Is there a complete gap above band 8 of a simple cubic lattice with space group Pn3̄m?

An atom in the infinite continuum has H = −∇² + V with

V = 1.5 [cos(x + y) − cos(x − y) + cyclic] + 2.5 (sin 2x sin 2y cos z + cyclic).

Lengths are in units of a/2π and energies of (2πħ/a)²/2m, for a cube of side a. Reciprocal vectors G = (h, j, l) have integer entries, and |G|² = h² + j² + l². Bound Δ = min E₉(k) − max E₈(k), over the whole Brillouin zone of the primitive cell. “+ cyclic” adds the two images, under x → y → z → x, of all the terms before it in its sum.

Bounds are rounded outwards (lower ones down, upper ones up), and squared distances are rounded up. Percentages and bounds on Δ come from the printed numbers, unless marked “before rounding” or “by slope”.

Term by term V ≥ −(1.5×6 + 2.5×3) = −16.5, and subdividing the cell proves V ≥ v = −9.96.

Symmetry and time reversal leave 1/48 of the zone, a tetrahedron with corners Γ = (0, 0, 0), X = (1/2, 0, 0), M = (1/2, 1/2, 0) and R = (1/2, 1/2, 1/2), where |k|² ≤ 3/4. Plane waves up to a cutoff give upper bounds. On the rest H(k) ≥ d(G) = (|G| − |k|max)² − 9.96. If every d exceeds 0.4, subtracting Σ V|G⟩⟨G|V/(d − 0.4) over them (Schur) gives a lower matrix, whose levels below 0.4 are lower bounds at every k. Where a coarse search puts the edges, the two matrices give:

G² up to | waves | least d | E₈ at R | E₉ at Γ
3 | 27 | (√4 − 0.866)² − 9.96 ≈ −8.7 | ≤ 0.62, no lower bound | ≤ 1.94, no lower bound
6 | 81 | (√8 − 0.866)² − 9.96 ≈ −6.1 | ≤ −0.98, no lower bound | ≤ 0.96, no lower bound
10 | 147 | (√11 − 0.866)² − 9.96 ≈ −4.0 | ≤ −1.57, no lower bound | ≤ 0.20, no lower bound
16 | 257 | (√17 − 0.866)² − 9.96 ≈ 0.6 | [−12.87, −1.96] | [−13.18, 0.06]
22 | 461 | (√24 − 0.866)² − 9.96 ≈ 6.3 | [−2.178, −2.087] | [−0.048, 0.004]

With 461 waves, the symmetry points and corners show that Δ ≤ 0.01 + 2.16 = 2.17:

k | levels for V = 0 | lower bands, roughly | E₈ | E₉
Γ | 0, 1 (×6), 2 (×12) | −4.5, −4.5, −2.2, −2.2, −2.2, −2.1, −2.1 | [−2.16, −2.10] | [−0.05, 0.01]
X | 1/4 (×2), 5/4 (×8) | −4.5, −4.5, −2.2, −2.2, −2.1, −2.1, −2.1 | [−2.18, −2.10] | [0.12, 0.20]
M | 1/2 (×4), 3/2 (×8) | −4.5, −4.5, −2.2, −2.2, −2.1, −2.1, −2.1 | [−2.17, −2.08] | [0.12, 0.21]
R | 3/4 (×8), 11/4 (×24) | −4.5, −4.5, −2.2, −2.1, −2.1, −2.1, −2.1 | [−2.18, −2.08] | [0.05, 0.15]

In between, use that H(k) − |k|² is affine in k. Cut the domain into eight cells and freeze the eight lowest states of each centre. Their top Ritz value is at least E₈ and convex in k, so the corners prove E₈ ≤ −1.98:

corners (worst 6 cells) | top Ritz value there
(1/4, 1/4, 0), (1/2, 1/4, 0), M, (1/4, 1/4, 1/4) | −2.06, −2.06, −1.98, −1.99
(1/4, 1/4, 1/4), (1/2, 1/4, 1/4), (1/2, 1/2, 1/4), R | −2.00, −2.06, −2.04, −1.98
(1/4, 1/4, 0), X, (1/2, 1/4, 0), (1/4, 1/4, 1/4) | −2.05, −2.00, −2.05, −1.99
(1/4, 1/4, 1/4), (1/2, 1/4, 0), M, (1/2, 1/4, 1/4) | −2.00, −2.06, −1.99, −2.05
(1/4, 1/4, 1/4), X, (1/2, 1/4, 0), (1/2, 1/4, 1/4) | −1.99, −2.00, −2.05, −2.05
Γ, (1/4, 0, 0), (1/4, 1/4, 0), (1/4, 1/4, 1/4) | −1.99, −2.06, −2.06, −2.01

For E₉, cut the domain afresh, and in each cell add to the lower matrix a large multiple of the projector on the centre's eight lowest states. That has rank eight, so the least eigenvalue μ is still at most E₉. For any point c, μ − |k − c|² is concave in k, so its least value at the corners bounds the whole cell. With rounded entries this gives E₉ ≥ −0.07:

corners (worst 6 cells) | μ there | c | squared distance to c | least difference
(1/4, 1/4, 1/4), (1/2, 1/4, 1/4), M, R | 0.03, 0.07, 0.04, −0.02 | (0.46, 0.46, 0.31) | 0.10, 0.05, 0.10, 0.04 | −0.07
Γ, (1/8, 0, 0), (1/8, 1/8, 0), (1/8, 1/8, 1/8) | −0.06, −0.04, −0.03, −0.02 | (0.01, 0.01, 0.01) | 0.01, 0.02, 0.03, 0.04 | −0.07
(1/8, 0, 0), (1/4, 0, 0), (1/8, 1/8, 0), (1/8, 1/8, 1/8) | −0.04, −0.01, −0.03, −0.03 | (0.12, 0.04, 0.04) | 0.01, 0.03, 0.01, 0.02 | −0.05
(1/4, 0, 0), X, (1/4, 1/4, 0), (1/4, 1/4, 1/4) | −0.02, 0.08, 0.02, 0.01 | (0.25, 0.1, 0.1) | 0.02, 0.09, 0.04, 0.05 | −0.04
(1/4, 1/4, 0), X, M, (1/4, 1/4, 1/4) | 0.02, 0.06, 0.03, 0.01 | (0.4, 0.28, 0.1) | 0.04, 0.10, 0.07, 0.05 | −0.04
(1/4, 1/4, 1/4), X, M, (1/2, 1/4, 1/4) | 0.01, 0.05, 0.04, 0.07 | (0.4, 0.26, 0.1) | 0.05, 0.09, 0.08, 0.04 | −0.04

Conversely, E₈ ≥ −2.16 at Γ and E₉ ≤ 0.004 there too, so Δ ≤ 2.164. The slack is the distance to that, as a share of its size. Now bisect the worst cell repeatedly, each half keeping its parent's bound if that is better. Here the corner values and distances aren't rounded. For comparison, the last column uses only that √(E + 9.96) has slope at most 1 in k, with at least as many cells.

cells | max E₈ ≤ | min E₉ ≥ | Δ ≥ | slack | time | Δ ≥, by slope
1 + 1 | −1.68 | −0.38 | 1.30 | 40% | 0.2 s | −3.41
8 + 8 | −1.98 | −0.06 | 1.92 | 11% | 2.4 s | −0.70
40 + 8 | −2.05 | −0.06 | 1.99 | 8.0% | 4.3 s | 0.45

So 1.99 ≤ Δ ≤ 2.164, and the gap is complete. Before rounding, the cutoff's uncertainty in the two levels behind the upper bound makes up 64% of this interval. The cells that could still hold the edges are too spread out to locate them.

The same proof at other depths gives:

V scaled by | max E₈ | min E₉ | Δ
0.25 | [1.41, 1.43] | [1.35, 1.37] | [−0.08, −0.04]
0.5 | [0.46, 0.55] | [1.01, 1.05] | [0.46, 0.59]
0.75 | [−0.72, −0.68] | [0.71, 0.73] | [1.39, 1.45]
1 | [−2.16, −2.05] | [−0.06, 0.004] | [1.99, 2.164]

The gap opens between 0.25 and 0.5 times this depth.